Is there a bond in the 3pπ state of BHe⁶⁺?

An electron in ℝ³ has H = −½Δ − 5/r_A − 2/r_B in atomic units, with A and B fixed R apart. In ξ = (r_A+r_B)/R and η = (r_B−r_A)/R, the level that becomes 3p in the united atom, 3pπ, has axial angular momentum m = 1, one node in ξ and no node in η. With its energy E(R), does W = E + 10/R have a well, or dip under its limit at infinite R?

Bounds are rounded outwards (lower ones down, upper ones up), with distances after "good to" rounded up. The percentage and the limit on t come from the printed numbers, and are rounded down.

At large R, 3pπ becomes A's n = 3 parabolic state with n₁ = 1, n₂ = 0, at −25/18. There W ≈ −25/18 + 8/R + 9/(5R²) + 18/(25R³) (uncertified), which repels at long range through the charges 2 and 4 of the fragments.

With E = −2p²/R², 2r_Ar_B(H−E) is the sum of X = −∂(ξ²−1)∂ + 1/(ξ²−1) + p²(ξ²−1) − 7Rξ on ξ > 1 and Y = −∂(1−η²)∂ + 1/(1−η²) + p²(1−η²) − 3Rη on |η| < 1. X's second eigenvalue α and Y's lowest β grow with p and cancel at the level, so 3pπ lies above a trial energy exactly when α + β > 0 there. On Laguerre and Legendre series, X and Y are diagonal plus a sum of squares. Dropping the squares beyond a cut gives exact floors under α and β, and zeroing the coefficients beyond it gives ceilings. At R = 44.3, cuts at N Laguerre and L Legendre terms give:
N | L | W ≥ | W ≤ | above −25/18?
3 | 12 | −1.654 | −1.116 | undecided
3 | 14 | −1.399 | −1.172 | undecided
3 | 16 | −1.261 | −1.196 | yes
3 | 18 | −1.219 | −1.204 | yes
3 | 20 | −1.210 | −1.206 | yes
3 | 23 | −1.208 | −1.207 | yes

By the virial theorem the product RE falls as R grows, with slope −⟨−½Δ⟩. So a floor under E at R keeps W ≥ −25/18 inwards as far as (RE + 10)/(−25/18). From R = 50:
E(50) ≥ −1.43, so RW ≥ 50×(−1.43) + 10 = −61.5, good to 44.3.
E(44.3) ≥ −1.44, so RW ≥ 44.3×(−1.44) + 10 = −53.792, good to 38.8.
E(38.8) ≥ −1.44, so RW ≥ 38.8×(−1.44) + 10 = −45.872, good to 33.1.
E(33.1) ≥ −1.45, so RW ≥ 33.1×(−1.45) + 10 = −37.995, good to 27.4.
E(27.4) ≥ −1.46, so RW ≥ 27.4×(−1.46) + 10 = −30.004, good to 21.7.
E(21.7) ≥ −1.48, so RW ≥ 21.7×(−1.48) + 10 = −22.116, good to 16.
E(16) ≥ −1.51, so RW ≥ 16×(−1.51) + 10 = −14.16, good to 10.2.
E(10.2) ≥ −1.57, so RW ≥ 10.2×(−1.57) + 10 = −6.014, good to 4.4.
E(4.4) ≥ −1.76, so RW ≥ 4.4×(−1.76) + 10 = 2.256, which isn't negative.
These 9 steps (0.1 s) prove W ≥ −25/18 for all R ≤ 50. They exclude neither a well above −25/18 nor one beyond 50. The 8/R alone would allow steps of 8/(25/18) ≈ 5.76; the first is 5.7, and the shortest but the last 5.5.

At R = 44.3, E ≤ −1.4331 lies at least 0.0442 under −25/18, which is at least 19.5% of the repulsion 10/44.3. Multiplying both charges by t and dividing R by t multiplies E by t² and the repulsion by t³, so 3pπ would dip under its limit for t < 0.195.